Gap of a valence-bond solid of spin 5/2

An infinite chain repeats the sites A, B, of spins 5/2, 5/2. H = Σhᵢ has 3P(5) on AB and 2P(2) + 3P(3) + 3P(4) + P(5) on BA, where P(J) projects two neighbours on total spin J. Bound the bulk gap Δ.

All bounds are rounded outwards (lower ones down, upper ones up). The percentage width comes from the printed bounds, as does the percentage after “at least”, which is rounded down.

The ground state Ω has n = 1, 4 spin-½ singlets on AB, BA, which caps J at 4, 1, and is unique by the AKLT argument. With x = Sᵢ·Sᵢ₊₁:
AB: J = 0, 1, 2, 3, 4, 5 has x = −35/4, −31/4, −23/4, −11/4, 5/4, 25/4, so h = (4x + 35)(4x + 31)(4x + 23)(4x + 11)(4x − 5)/38707200
BA: J = 0, 1, 2, 3, 4, 5 has x = −35/4, −31/4, −23/4, −11/4, 5/4, 25/4

Upper bounds. The single mode ΣuᵢSᵢᶻΩ is orthogonal to Ω. Sᵢᶻ raises a bond's total spin J by at most 1, so the bond costs K|uᵢ − uᵢ₊₁|², with K the product of the top J's probability, the mean squared matrix element and the first penalty. Correlations are ⟨SᵢᶻSⱼᶻ⟩ = (Sᵢ+1)(Sⱼ+1)/3 times −n/(n+2) for each bond between.
bond | J: probability | squared element | K | −n/(n+2)
AB | 0: 1/15, 1: 14/75, 2: 4/15, 3: 7/25, 4: 1/5 | 4 → 5: 55/108 | 11/36 | −1/3
BA | 0: 5/12, 1: 7/12 | 1 → 2: 16/9 | 56/27 | −2/3
For uᵢ = (−1)ⁱ a cell has energy 257/27 and squared norm 21, so Δ ≤ 257/567. Optimizing a plane wave that alters Ω's matrix-product tensors on 1, 2, 3 sites (13, 112, 368 parameters, 0.7 s) gives Δ ≤ 0.403, 0.324, 0.318 at a phase per cell of 0. On 2 sites, waves with Sᶻ = 0, 1, 2 give 0.324, 0.324, 0.894.

On three sites the penalized spins of the two bonds overlap by 6j symbols. The lowest sectors of h₁ + h₂ with several states in which both bonds can be penalized:
sites | total spin | bond spins | overlaps | least nonzero level
ABA | 5/2 | 5 × 2,3,4,5 | [[5√55/84,5√77/252,√11/84,1/252]] | (E − 3)(21168E⁴ − 190512E³ + 583049E² − 708331E + 294624) = 0, E = 0.9999
ABA | 7/2 | 5 × 2,3,4,5 | [[5√33/42,√77/21,1/7,1/42]] | (E − 3)(588E⁴ − 5292E³ + 14369E² − 13231E + 3564) = 0, E = 0.4696
ABA | 9/2 | 5 × 2,3,4,5 | [[√3003/84,√65/12,√91/28,1/12]] | (E − 3)(336E³ − 3024E² + 7163E − 4489) = 0, E = 1.007
ABA | 11/2 | 5 × 3,4,5 | [[√182/18,√14/6,2/9]] | (E − 3)(27E² − 189E + 170) = 0, E = (63 − √1929)/18
ABA | 13/2 | 5 × 4,5 | [[√3/2,1/2]] | 2E² − 14E + 15 = 0, E = (7 − √19)/2
BAB has the same least levels as ABA.
Over all sectors, listed or not, the nonzero levels are at least 0.4695 on ABA and BAB. As H² ≥ Σ(hᵢ + hᵢ₊₁)² − Σhᵢ², and h² is at most its largest weight times h, H² ≥ γH holds with γ, set by AB, equal to 0.4695 + 0.4695 − 3, which is not positive.

Lower bounds. Let εₘ be the least nonzero level of m consecutive terms with open ends. Terms more than 1 apart commute, so their products are ≥ 0, and ‖h‖ ≤ 3. Squaring the block and adding its translates, as Knabe did, then gives Δ ≥ (mεₘ − 3)/(m − 1), which no length below makes positive. More flexibly, a semidefinite program makes Σᵢⱼhᵢhⱼ/(m − |i − j|) − γΣhᵢ/m + Y⊗1 − 1⊗Y ≥ 0 on the block, where Y acts on the excited states of m − 1 terms, within each total spin. Over all translates Y cancels and only distant products are missing, so H² ≥ γH and Δ ≥ γ.
m | largest matrix | εₘ ≥ | its total spin and sites | unknowns in Y | γ | seconds
2 | 6 | 0.4695 | 7/2, ABA | 5 | fails (≈ −1.6) | 0.05
3 | 24 | 0.4153 | 3, ABAB | 118 | 0.0514 | 0.3
4 | 120 | 0.3904 | 7/2, ABABA | 2701 | 0.292 | 8

What mattered at m = 3. Each version of that inequality is limited by a worst block state (uncertified), whose products at distance 0, 1, … add up to about the best γ, in units of its energy. With Y = 0 it has 21, 58, 21% of its energy on successive terms, whereas Y forces equal shares, on average over where the block starts.
version | % of its energy in the leading parts of h | products by distance | γ
Y = 0 | AB(5): 42, BA(2): 42, BA(3): 14, BA(4): 2, the rest: <1 | 2.577, −3.194, 0.122 | none
no products beyond distance 1 | AB(5): 45, BA(2): 39, BA(3): 15, BA(4): 1, the rest: <1 | 2.614, −3.629 | none
full | BA(2): 49, AB(5): 45, BA(3): 6, the rest: <1 | 2.5147, −2.7118, 0.2485 | 0.0514

So 0.292 ≤ Δ ≤ 0.318, a width of 8.2% of the upper bound. The bound from the best explicit u above is too high by at least 42%.